H₄³⁺ as two crossed pairs: a two-sided bound from Temple's inequality, with the next level bounded by Sturmians

An electron moves around these fixed nuclei, with positions (x, y, z) in bohr:
  1: charge 1 at (1, 0, 1.2)
  2: charge 1 at (0, 1, −1.2)
  3: charge 1 at (0, −1, −1.2)
  4: charge 1 at (−1, 0, 1.2)
E is the ground-state energy. In atomic units, without the constant repulsion between the nuclei, H = −∇²/2 + V, where V is the sum over the nuclei of −(charge)/(distance from the nucleus). Write Δ for ∇².
A variational calculation with many Gaussians gives E ≈ −1.9905 (computed). It guides the search, but the proof does not rely on it. The task is to bound E from both sides, without a basis set. Proved bounds are rounded outwards at each step, and the window comes from the printed bounds.

Let E₁ be the next level among states that are even in x and y, as the lowest one is. On these states (H − E)(H − E₁) ≥ 0, as no level lies between. For a trial state with mean ⟨H⟩ < E₁ and variance σ² = ⟨H²⟩ − ⟨H⟩², that gives
  ⟨H⟩ − σ²/(E₁ − ⟨H⟩) ≤ E ≤ ⟨H⟩ (Temple's inequality).
E₁ may be replaced by a proved lower bound that is still above ⟨H⟩, but not by a variational estimate, which is too high. So first bound E₁ from below.

Let T = (k² − ∇²)/2. By the Birman–Schwinger principle, H has as many levels below −k²/2 as −kT⁻¹V has eigenvalues above k. For one nucleus of charge Z, that operator's eigenvalues are Z/n, and its eigenfunctions are the Sturmians of shell n, which are hydrogen-like orbitals that all have the exponent k. Keep the shells n ≤ N on each nucleus, and raise its other eigenvalues to Z/(N + 1). In the inner product ⟨f|T|g⟩, that gives
  −kT⁻¹V ≤ C + F,
where the number C is the sum of Z/(N + 1) over the nuclei, and F is the sum of Z(1/n − 1/(N + 1)) times the projection on each shell that is kept. F has finite rank, so its eigenvalues are those of a small matrix of the Sturmians' overlaps. These are polynomials times exponentials, such as (1 + kR) exp(−kR) for two 1s Sturmians a distance R apart. If C plus F's second largest eigenvalue on these states is at most k, then E₁ ≥ −k²/2. Here are the smallest such k, rounded up, as shells are added:
  N | size of the matrix | C | k | F's two largest eigenvalues | −k²/2, rounded down
  1 | 2 | 2.000 | 2.52 | 0.527, 0.512 | −3.18
  2 | 8 | 1.333 | 2.04 | 0.807, 0.706 | −2.09
  3 | 20 | 1.000 | 1.87 | 1.107, 0.869 | −1.75
At k = 1.87, the condition was verified in interval arithmetic, which proves E₁ ≥ −1.75.

Terms that are alike share a coefficient, and are written as sums:
  Σ is over all the nuclei
  Σ_K is over the pairs (1, 4) and (2, 3), 2.0 apart
  Σ_L is over the pairs (1, 2), (1, 3), (2, 4) and (3, 4), 2.8 apart
  Σ_T is over the triples (1, 2, 3), (2, 1, 4), (3, 1, 4) and (4, 2, 3)
Inside a sum, a, b and d are the electron's distances from the first, second and third nucleus. So |∇a| = 1 and Δa = 2/a, and c = ∇a·∇b is the cosine of the angle between the directions to the two nuclei. Also r² = x² + y² + z².

Now take ψ = P, with P a combination of Slater-like functions, so that Hψ = VP − ΔP/2. The variance is the mean square of Hψ/ψ − ⟨H⟩, the deviation of the local energy. The tables of regions show where that is large, but do not steer the search. Each round scans a fixed list of functions, with exponents and constants sized from the variational calculation, skipping any that are nearly combinations of those in use. Of the candidates that do not raise ⟨H⟩ too far, it keeps the one that gives the least σ². The others shown are sampled afterwards, favouring a low σ² or ⟨H⟩ but leaving out near-ties with the one kept. These rounds are only computed, and the last state is then treated rigorously.

Using the computed E, draw an exponent at random near 0.9√(−2E), and round it. Start with equal orbitals on all the nuclei, P = Σ(exp(−1.9a)).
Then ⟨H⟩ ≈ −1.699 and σ² ≈ 2.2. As ⟨H⟩ is above −1.75, this gives no lower bound yet.

Round 1. The variance comes from these regions:
  region | probability | share of σ² | mean deviation there
  within 0.5 of a nucleus | 25% | 85% | 1.6
  in between | 74% | 15% | −0.5
  over 2 from every nucleus | 1% | under 0.5% | −0.6
Some of the candidates have these Laplacians:
  f = Σ_L(ab exp(−3a − 3b)), Δf = Σ_L((2a/b + 2b/a − 6a(2 + c) − 6b(2 + c) + 2c + 18ab(1 + c)) exp(−3a − 3b)).
  f = Σ(a² exp(−1.9a)), Δf = Σ((6 − 11.4a + 3.61a²) exp(−1.9a)).
  f = Σ_K(exp(−0.95a − 0.95b)/(a + b)), Δf = Σ_K((−1.9/(a(a + b)) − 1.9/(b(a + b)) + 1.805(1 + c)/(a + b) − 2/(a(a + b)²) − 2/(b(a + b)²) + 3.8(1 + c)/(a + b)² + 4(1 + c)/(a + b)³) exp(−0.95a − 0.95b)).
With the coefficients that minimize σ² for each of the 62 candidates, the results include:
  function | its coefficient | ⟨H⟩ | σ²
  Σ_L(ab exp(−3a − 3b)) | 710 | −1.8395 | 0.577
  Σ(a² exp(−1.9a)) | 1.1 | −1.8748 | 0.199
  Σ_K(exp(−0.95a − 0.95b)/(a + b)) | 26 | −1.7295 | 1.12
  Σ_T((a + b + d) exp(−0.64a − 0.64b − 0.64d)) | 1.7 | −1.9848 | 0.0124
  Σ_T(exp(−0.64a − 0.64b − 0.64d)) | 12 | −1.9716 | 0.0320
Keep Σ_T((a + b + d) exp(−0.64a − 0.64b − 0.64d)). Rounded, P = Σ(exp(−1.9a)) + 1.7 Σ_T((a + b + d) exp(−0.64a − 0.64b − 0.64d)).
Then ⟨H⟩ ≈ −1.985 and σ² ≈ 0.012. Temple's correction is about 0.012/0.24 ≈ 0.050.

Round 2. The variance comes from these regions:
  region | probability | share of σ² | mean deviation there
  within 0.5 of a nucleus | 9% | 31% | −0.12
  in between | 87% | 61% | within ±0.005
  over 2 from every nucleus | 4% | 8% | 0.15
Some of the candidates have these Laplacians:
  f = z² exp(−3√(2 + r²)), Δf = (2 + 9r²z²/(2 + r²) + 3r²z²/((2 + r²)√(2 + r²)) − 21z²/√(2 + r²)) exp(−3√(2 + r²)).
  f = Σ_K((a − b) exp(−1.9a) + (b − a) exp(−1.9b)), Δf = Σ_K((2/a − 3.8(a − b)/a − 2/b + 3.8(c − 1) + 3.61(a − b)) exp(−1.9a) + (−2/a + 2/b − 3.8(b − a)/b + 3.8(c − 1) + 3.61(b − a)) exp(−1.9b)).
  f = Σ_L(b exp(−1.9a) + a exp(−1.9b)), Δf = Σ_L((2/b − 3.8b/a + 3.61b − 3.8c) exp(−1.9a) + (2/a − 3.8a/b + 3.61a − 3.8c) exp(−1.9b)).
  f = Σ_L(exp(−3a − 3b)), Δf = Σ_L((−6/a − 6/b + 18 + 18c) exp(−3a − 3b)).
  f = Σ_L((a² − b²) exp(−3a) + (b² − a²) exp(−3b)), Δf = Σ_L((−18a + 6b²/a + 9a² − 9b² + 12bc) exp(−3a) + (6a²/b − 18b − 9a² + 12ac + 9b²) exp(−3b)).
With the coefficients that minimize σ² for each of the 61 candidates, the results include:
  function | its coefficient | ⟨H⟩ | σ²
  z² exp(−3√(2 + r²)) | 22 | −1.9871 | 0.00863
  Σ_K((a − b) exp(−1.9a) + (b − a) exp(−1.9b)) | 0.19 | −1.9887 | 0.00434
  Σ_L(b exp(−1.9a) + a exp(−1.9b)) | −0.047 | −1.9847 | 0.0117
  Σ_L(exp(−3a − 3b)) | no gain (meaning under about 1%)
  Σ_K(exp(−0.95a − 0.95b)/(a + b)) | 2.6 | −1.9871 | 0.00865
  Σ_L((a² − b²) exp(−3a) + (b² − a²) exp(−3b)) | 0.016 | −1.9873 | 0.00581
Keep Σ_K((a − b) exp(−1.9a) + (b − a) exp(−1.9b)). Rounded, P = Σ(exp(−1.9a)) + 0.77 Σ_T((a + b + d) exp(−0.64a − 0.64b − 0.64d)) + 0.19 Σ_K((a − b) exp(−1.9a) + (b − a) exp(−1.9b)).
Then ⟨H⟩ ≈ −1.989 and σ² ≈ 0.0043. Temple's correction is about 0.0043/0.24 ≈ 0.018.

Round 3. The variance comes from these regions:
  region | probability | share of σ² | mean deviation there
  within 0.5 of a nucleus | 9% | 29% | −0.04
  in between | 87% | 59% | within ±0.005
  over 2 from every nucleus | 4% | 12% | 0.11
Some of the candidates have these Laplacians:
  f = r² exp(−1.9√(2 + r²)), Δf = (6 + 3.61r⁴/(2 + r²) + 1.9r⁴/((2 + r²)√(2 + r²)) − 13.3r²/√(2 + r²)) exp(−1.9√(2 + r²)).
  f = Σ_K(exp(−1.9a − 0.95b) + exp(−0.95a − 1.9b)), Δf = Σ_K((−3.8/a − 1.9/b + 0.9025(5 + 4c)) exp(−1.9a − 0.95b) + (−1.9/a − 3.8/b + 0.9025(5 + 4c)) exp(−0.95a − 1.9b)).
  f = Σ_L(ab exp(−0.95a − 0.95b)), Δf = Σ_L((2a/b + 2b/a − 1.9a(2 + c) − 1.9b(2 + c) + 2c + 1.805ab(1 + c)) exp(−0.95a − 0.95b)).
  f = Σ_K(ab exp(−0.95a − 0.95b)), Δf = Σ_K((2a/b + 2b/a − 1.9a(2 + c) − 1.9b(2 + c) + 2c + 1.805ab(1 + c)) exp(−0.95a − 0.95b)).
  f = Σ_L(exp(−0.38a − 1.52b) + exp(−1.52a − 0.38b)), Δf = Σ_L((−0.76/a − 3.04/b + 0.1444(17 + 8c)) exp(−0.38a − 1.52b) + (−3.04/a − 0.76/b + 0.1444(17 + 8c)) exp(−1.52a − 0.38b)).
With the coefficients that minimize σ² for each of the 60 candidates, the results include:
  function | its coefficient | ⟨H⟩ | σ²
  r² exp(−1.9√(2 + r²)) | −0.59 | −1.9897 | 0.00303
  Σ_K(exp(−1.9a − 0.95b) + exp(−0.95a − 1.9b)) | −0.35 | −1.9888 | 0.00385
  Σ_L(ab exp(−0.95a − 0.95b)) | −0.30 | −1.9896 | 0.00248
  Σ_K(ab exp(−0.95a − 0.95b)) | −0.16 | −1.9891 | 0.00396
  Σ_L(exp(−0.38a − 1.52b) + exp(−1.52a − 0.38b)) | 0.59 | −1.9894 | 0.00282
Keep Σ_L(ab exp(−0.95a − 0.95b)). Rounded, P = Σ(exp(−1.9a)) + 1.2 Σ_T((a + b + d) exp(−0.64a − 0.64b − 0.64d)) + 0.18 Σ_K((a − b) exp(−1.9a) + (b − a) exp(−1.9b)) − 0.3 Σ_L(ab exp(−0.95a − 0.95b)).
Then ⟨H⟩ ≈ −1.990 and σ² ≈ 0.0025. Temple's correction is about 0.0025/0.24 ≈ 0.010.

Round 4. The variance comes from these regions:
  region | probability | share of σ² | mean deviation there
  within 0.5 of a nucleus | 10% | 31% | −0.02
  in between | 87% | 66% | 0.002
  over 2 from every nucleus | 3% | 3% | 0.01
Some of the candidates have these Laplacians:
  f = Σ(exp(−1.9a)/(3 + a)), Δf = Σ((−3.8/(a(3 + a)) + 3.61/(3 + a) − 2/(a(3 + a)²) + 3.8/(3 + a)² + 2/(3 + a)³) exp(−1.9a)).
  f = Σ(exp(−6a)), Δf = Σ((36 − 12/a) exp(−6a)).
  f = Σ_K(b² exp(−1.9a) + a² exp(−1.9b)), Δf = Σ_K((6 − 3.8b²/a + 3.61b² − 7.6bc) exp(−1.9a) + (6 − 3.8a²/b + 3.61a² − 7.6ac) exp(−1.9b)).
  f = Σ(a exp(−6a)), Δf = Σ((2/a − 24 + 36a) exp(−6a)).
With the coefficients that minimize σ² for each of the 59 candidates, the results include:
  function | its coefficient | ⟨H⟩ | σ²
  Σ(exp(−1.9a)/(3 + a)) | −1.1 | −1.99017 | 9.44×10⁻⁴
  Σ_L(exp(−1.9b)/(1 + a) + exp(−1.9a)/(1 + b)) | −0.34 | −1.98965 | 0.00230
  Σ_K(exp(−0.95a − 0.95b)/(a + b)) | −0.56 | −1.98974 | 0.00219
  Σ(exp(−6a)) | −0.029 | −1.98984 | 0.00180
  Σ_K(b² exp(−1.9a) + a² exp(−1.9b)) | 0.049 | −1.99033 | 4.51×10⁻⁴
  Σ(a exp(−6a)) | 0.053 | −1.98961 | 0.00234
Keep Σ_K(b² exp(−1.9a) + a² exp(−1.9b)). Rounded, P = Σ(exp(−1.9a)) + 1.17 Σ_T((a + b + d) exp(−0.64a − 0.64b − 0.64d)) + 0.283 Σ_K((a − b) exp(−1.9a) + (b − a) exp(−1.9b)) − 0.43 Σ_L(ab exp(−0.95a − 0.95b)) + 0.05 Σ_K(b² exp(−1.9a) + a² exp(−1.9b)).
Then ⟨H⟩ ≈ −1.9903 and σ² ≈ 4.6×10⁻⁴. Temple's correction is about 4.6×10⁻⁴/0.24 ≈ 0.0019.

Round 5. The variance comes from these regions:
  region | probability | share of σ² | mean deviation there
  within 0.5 of a nucleus | 10% | 7% | 0.007
  in between | 87% | 76% | within ±0.0005
  over 2 from every nucleus | 3% | 17% | −0.03
Some of the candidates have these Laplacians:
  f = exp(−3√(5 + r²)), Δf = (9r²/(5 + r²) + 3r²/((5 + r²)√(5 + r²)) − 9/√(5 + r²)) exp(−3√(5 + r²)).
  f = Σ_L(b² exp(−1.9a) + a² exp(−1.9b)), Δf = Σ_L((6 − 3.8b²/a + 3.61b² − 7.6bc) exp(−1.9a) + (6 − 3.8a²/b + 3.61a² − 7.6ac) exp(−1.9b)).
With the coefficients that minimize σ² for each of the 57 candidates, the results include:
  function | its coefficient | ⟨H⟩ | σ²
  exp(−3√(5 + r²)) | 37 | −1.99039 | 3.31×10⁻⁴
  Σ_T(exp(−0.64a − 0.64b − 0.64d)) | 0.74 | −1.99040 | 2.61×10⁻⁴
  Σ(a² exp(−1.9a)) | 0.019 | −1.99034 | 4.37×10⁻⁴
  Σ_L(b² exp(−1.9a) + a² exp(−1.9b)) | 0.00081 | −1.99033 | 4.46×10⁻⁴
  Σ_L(b exp(−1.9a) + a exp(−1.9b)) | no gain
Keep Σ_T(exp(−0.64a − 0.64b − 0.64d)). Rounded, P = Σ(exp(−1.9a)) + 0.9 Σ_T((a + b + d) exp(−0.64a − 0.64b − 0.64d)) + 0.287 Σ_K((a − b) exp(−1.9a) + (b − a) exp(−1.9b)) − 0.3 Σ_L(ab exp(−0.95a − 0.95b)) + 0.052 Σ_K(b² exp(−1.9a) + a² exp(−1.9b)) + 0.7 Σ_T(exp(−0.64a − 0.64b − 0.64d)).
Then ⟨H⟩ ≈ −1.9904 and σ² ≈ 2.7×10⁻⁴. Temple's correction is about 2.7×10⁻⁴/0.24 ≈ 0.0011.
One more round still finds a gain, but only five rounds were planned, so stop here.

For the last state kept, integration with interval arithmetic on boxes, with separate bounds at the nuclei and far away, gives −1.99050 ≤ ⟨H⟩ ≤ −1.99031 and σ² ≤ 2.71×10⁻⁴. Temple's correction is at most 2.71×10⁻⁴/0.240 ≤ 0.00113, which proves −1.99163 ≤ E ≤ −1.99031, a window of 0.0013.